An organic radical with 12 nuclei, in a field

An electron spin 1/2 has H = 400 Sᶻ + Σ A S·I (model values, MHz) with 6 × ²H (I = 1, A = 24), 2 × ¹H (I = 1/2, A = 12), 2 × ¹⁹F (I = 1/2, A = 5), 1 × ¹H (I = 1/2, A = 3) and 1 × ¹⁴N (I = 1, A = −50). Bound the lowest energy E at M = Sᶻ + Σ Iᶻ = −4, 0 and 5.

Bounds are rounded outwards (lower ones down, upper ones up), and the pieces' minima and the coefficients in Hψ/ψ are rounded down. Gains and percentages come from the printed bounds.

A star of bonds has no sign problem, so by Perron–Frobenius each group's total spin K is maximal in the lowest state, K = (6, 1, 1, 1/2, 1). Give each a piece A S·K + βSᶻ − μm, with m = Sᶻ + Kᶻ. These sum to H − μM if Σβ = 400 + 4μ, and then E ≥ μM + the sum of their minima. Their lower Breit–Rabi levels are −A/4 − μm − ½√(A²(K+½)² + 2Aβm + β²), or AK/2 ± β/2 − μm in the stretched states m = ±(K+½). With μ = 0, β = (275, 78, 32, 15, 0) gives E ≥ −213.703 − 45.849 − 18.859 − 8.399 − 25.000 = −311.81 at every M.

Barta's bound is E ≥ min Hψ/ψ for any ψ > 0, with the off-diagonal elements made negative. View a group as 2K qubits with n up, and take ψ = Π zⁿ. To the diagonal energy, flip-flops add −Σ|A|z(2K − n)/2 with the electron up, and −Σ|A|n/(2z) with it down.

M = −4. The basis state Sᶻ = −1/2, Kᶻ = (0, −1, −1, −1/2, −1) gives E ≤ −(400 − 12×1 − 5×1 − 3×1/2 + 50×1)/2 = −215.75. With μ = −11.8 the minima are:
  A = 24, β = 382.8, at m = −3/2: −6 − 17.7 − ½√(156² − 27561.6 + 382.8²) ≥ −212.982
  A = 12, β = 13, at m = −3/2 (stretched): 6 − 6.5 − 17.7 ≥ −18.200
  A = 5, β = −5, at m = −3/2 (stretched): 2.5 + 2.5 − 17.7 ≥ −12.700
  A = 3, β = −10, at m = −1 (stretched): 0.75 + 5 − 11.8 ≥ −6.050
  A = −50, β = −28, at m = −1/2: 12.5 − 5.9 − ½√(75² − 1400 + 28²) ≥ −28.788
So E ≥ −212.982 − 18.200 − 12.700 − 6.050 − 28.788 + 47.2 = −231.52. With z = (2.36, 0.541, 1, 1, 1), Hψ/ψ is at least:
  electron up, Σn = 5: −259.082 + 40.32n₁ + 9.246n₂ + 5n₃ + 3n₄, least at (0, 0, 2, 1, 2): −246.082
  electron down, Σn = 6: −143.75 − 17.085n₁ − 17.091n₂ − 5n₃ − 3n₄, least at (4, 2, 0, 0, 0): −246.272
So E ≥ −246.272 by Barta. Diagonalizing 102 states certifies [−231.2942, −231.2941], with ⟨Kᶻ⟩ ≈ (−0.14, −0.94, −0.99, −0.50, −0.96).

M = 0. The basis state Sᶻ = −1/2, Kᶻ = (4, −1, −1, −1/2, −1) gives E ≤ −(400 + 24×4 − 12×1 − 5×1 − 3×1/2 + 50×1)/2 = −263.75. With μ = −9.6 the minima are:
  A = 24, β = 373.3, at m = 7/2: −6 + 33.6 − ½√(156² + 62714.4 + 373.3²) ≥ −210.310
  A = 12, β = 22.4, at m = −3/2 (stretched): 6 − 11.2 − 14.4 ≥ −19.600
  A = 5, β = −2.8, at m = −3/2 (stretched): 2.5 + 1.4 − 14.4 ≥ −10.500
  A = 3, β = −7.8, at m = −1 (stretched): 0.75 + 3.9 − 9.6 ≥ −4.950
  A = −50, β = −23.5, at m = −1/2: 12.5 − 4.8 − ½√(75² − 1175 + 23.5²) ≥ −27.664
So E ≥ −210.310 − 19.600 − 10.500 − 4.950 − 27.664 = −273.024. With z = (3.6, 1, 1, 1, 1), Hψ/ψ is at least:
  electron up, Σn = 9: −443.15 + 55.2n₁ + 12n₂ + 5n₃ + 3n₄, least at (2, 2, 2, 1, 2): −295.75
  electron down, Σn = 10: −143.75 − 15.334n₁ − 12n₂ − 5n₃ − 3n₄, least at (10, 0, 0, 0, 0): −297.09
So E ≥ −297.09 by Barta. Diagonalizing 108 states certifies [−272.9457, −272.9456], with ⟨Kᶻ⟩ ≈ (3.88, −0.92, −1.00, −0.50, −0.98).

M = 5. The basis state Sᶻ = −1/2, Kᶻ = (6, 1, 0, −1/2, −1) gives E ≤ −(400 + 24×6 + 12×1 − 3×1/2 + 50×1)/2 = −302.25. With μ = −2.9 the minima are:
  A = 24, β = 284, at m = 11/2: −6 + 15.95 − ½√(156² + 74976 + 284²) ≥ −202.164
  A = 12, β = 79, at m = 1/2: −3 + 1.45 − ½√(18² + 948 + 79²) ≥ −44.889
  A = 5, β = 33, at m = −1/2: −1.25 − 1.45 − ½√(7.5² − 165 + 33²) ≥ −18.355
  A = 3, β = 0.4, at m = −1 (stretched): 0.75 − 0.2 − 2.9 ≥ −2.350
  A = −50, β = −8, at m = −3/2 (stretched): −25 + 4 − 4.35 ≥ −25.350
So E ≥ −202.164 − 44.889 − 18.355 − 2.350 − 25.350 − 14.5 = −307.608. With z = (8.6, 18, 45, 1.4, 1), Hψ/ψ is at least:
  electron up, Σn = 14: −1587.75 + 115.2n₁ + 114n₂ + 115n₃ + 3.6n₄, least at (7, 2, 2, 1, 2): −319.75
  electron down, Σn = 15: −143.75 − 13.396n₁ − 6.334n₂ − 2.556n₃ − 2.572n₄, least at (12, 2, 0, 1, 0): −319.742
So E ≥ −319.75 by Barta. Diagonalizing 89 states certifies [−305.5068, −305.5067], with ⟨Kᶻ⟩ ≈ (5.99, 1.00, 0.002, −0.50, −0.99).

Each bound's distance from the upper end of E's enclosure, relative to that end's gain below the basis state. The last two bounds optimize a log ψ that is quadratic in the n's:
M | gain | pieces | Barta | quadratic, lower | quadratic, upper
−4 | 15.5441 | 1.5% | 96.4% | −231.2949 (<0.01%) | −231.2940 (<0.01%)
0 | 9.1956 | 0.85% | 263% | −272.9492 (0.039%) | −272.9455 (<0.01%)
5 | 3.2567 | 65% | 437% | −305.70 (5.9%) | −305.5063 (0.012%)